Sums of squares for a spin-½ chain with XXX, XZ and ZX terms

Each site n ∈ ℤ has a spin ½, with Pauli matrices Xₙ, Yₙ, Zₙ, and

H = Σₙ [XₙXₙ₊₁Xₙ₊₂ − 0.5 (XₙZₙ₊₁ + ZₙXₙ₊₁)].

Bound the ground-state energy per site, e, by writing H as a constant plus squares.

Bounds are rounded outwards (lower ones down, upper ones up). Gaps come from the printed numbers.

Term by term, e ≥ −2. Anticommuting terms do better, with a term shared among its translates where that helps: (−0.25X₁Z₂ − 0.25X₂Z₃)² = 0.125 and (X₁X₂X₃ − 0.25Z₁X₂ − 0.25Z₂X₃)² = 1.125, so e ≥ −√0.125 − √1.125 ≥ −1.415.

A square A†A has a nonnegative mean, and a Pauli string's lies in [−1, 1]. Write ≃ for equality once summed over translates.
A = 5 − 2X₁Z₂ − 2X₂Z₃ + 4X₁X₂X₃ has A†A = 49 − 20X₁Z₂ − 20X₂Z₃ + 40X₁X₂X₃ ≃ 49 − 40X₁Z₂ + 40X₁X₂X₃.
B = 5 − 2Z₂X₃ − 2Z₃X₄ + 4X₁X₂X₃ has B†B = 49 − 20Z₂X₃ − 20Z₃X₄ + 40X₁X₂X₃ ≃ 49 − 40Z₁X₂ + 40X₁X₂X₃.
The summand of H is then ≃ 0.0125 A†A + 0.0125 B†B − 1.225, so e ≥ −1.225.

A better choice:
C = 5X₂Y₃ + 2Y₂Z₃ − 2iZ₃X₄ − 2iX₁Z₃ − 2iX₂X₃X₄ has C†C = 41 − 20Z₂X₃ − 20Z₃X₄ + 8X₁X₄ + 20X₁X₂X₃ + 20X₂X₃X₄ ≃ 41 − 40Z₁X₂ + 8X₁X₄ + 40X₁X₂X₃.
D = 8 − 3X₁Z₂ − 3X₂Z₃ − 2Z₁X₃ + 7X₁X₂X₃ has D†D = 135 − 48X₁Z₂ − 48X₂Z₃ − 32Z₁X₃ + 112X₁X₂X₃ ≃ 135 − 96X₁Z₂ − 32Z₁X₃ + 112X₁X₂X₃.
E = 2 − 5X₁Z₂ − 5iY₂X₃ − 2iZ₂Y₃ − 4X₁X₂X₃ + 5X₂X₃X₄ has E†E = 99 − 60X₁Z₂ − 20X₂Z₃ + 50Z₂X₄ − 40X₁X₄ + 34X₁X₂X₃ + 20X₂X₃X₄ ≃ 99 − 80X₁Z₂ + 50Z₁X₃ − 40X₁X₄ + 54X₁X₂X₃.
The summand of H is then ≃ 0.0125 C†C + 0.0034 D†D + 0.0022 E†E − 1.1893 + 0.0024 X₁Z₂ − 0.0012 Z₁X₃ − 0.012 X₁X₄ + 0.0004 X₁X₂X₃, so e ≥ −1.1893 − 0.0024 − 0.0012 − 0.012 − 0.0004 = −1.2053.

Matrix-product states of bond dimension χ give e ≤ −1.15797 (χ = 2) and −1.158227 (χ = 4 to 32). From its unrounded means, the best has ⟨C†C⟩ = 1.897, ⟨D†D⟩ = 1.2 and ⟨E†E⟩ = 6.4. With their weights these contribute 0.0237 + 0.0041 + 0.0141 = 0.0419 to its excess of about 0.0471 over −1.2053, and the leftover strings the rest. The best product state found has −1.154267, which puts the correlation energy at about 0.003960. Gaps to −1.158227 below are fractions of that.

A semidefinite program finds the best squares built from all strings, of limited length, in a window of sites, with leftover terms of H bounded by their size:

most factors | most sites spanned | window | strings | e ≥ | gap | time
1 | 1 | 4 | 13 | −2 | 213× | 0.01 s
1 | 1 | 12 | 37 | −2 | 213× | 0.02 s
2 | 2 | 4 | 40 | −1.1649 | 169% | 0.02 s
2 | 2 | 10 | 112 | −1.1601 | 47% | 0.3 s
2 | 3 | 6 | 100 | −1.15848 | 6.4% | 0.2 s
3 | 3 | 4 | 112 | −1.1635 | 133% | 0.1 s
3 | 3 | 6 | 208 | −1.15841 | 4.6% | 2 s
2 | 3 | 10 | 184 | −1.158300 | 1.8% | 2 s

So −1.158300 ≤ e ≤ −1.158227. The lower bound comes from the row (2, 3, 10), by a separate certificate that is not printed. The row (2, 3, 6) falls from −1.15848 to −1.15897 when the squares may not use Xₙ anywhere, −1.15865 without XₙXₙ₊₁, −1.15856 without YₙXₙ₊₁, −1.15856 without XₙYₙ₊₁, −1.15856 without ZₙXₙ₊₁, −1.15856 without XₙZₙ₊₁, −1.15854 without XₙXₙ₊₂ and −1.15854 without Yₙ. Other strings, which it uses no more than these, were not tested.

uncertified mean | best row's optimum | trial state
XₙXₙ₊₁Xₙ₊₂ | −0.857 | −0.857
XₙZₙ₊₁ | 0.302 | 0.301
ZₙXₙ₊₁ | 0.302 | 0.301
ZₙXₙ₊₂ | 0.278 | 0.278
XₙXₙ₊₃ | 0.903 | 0.903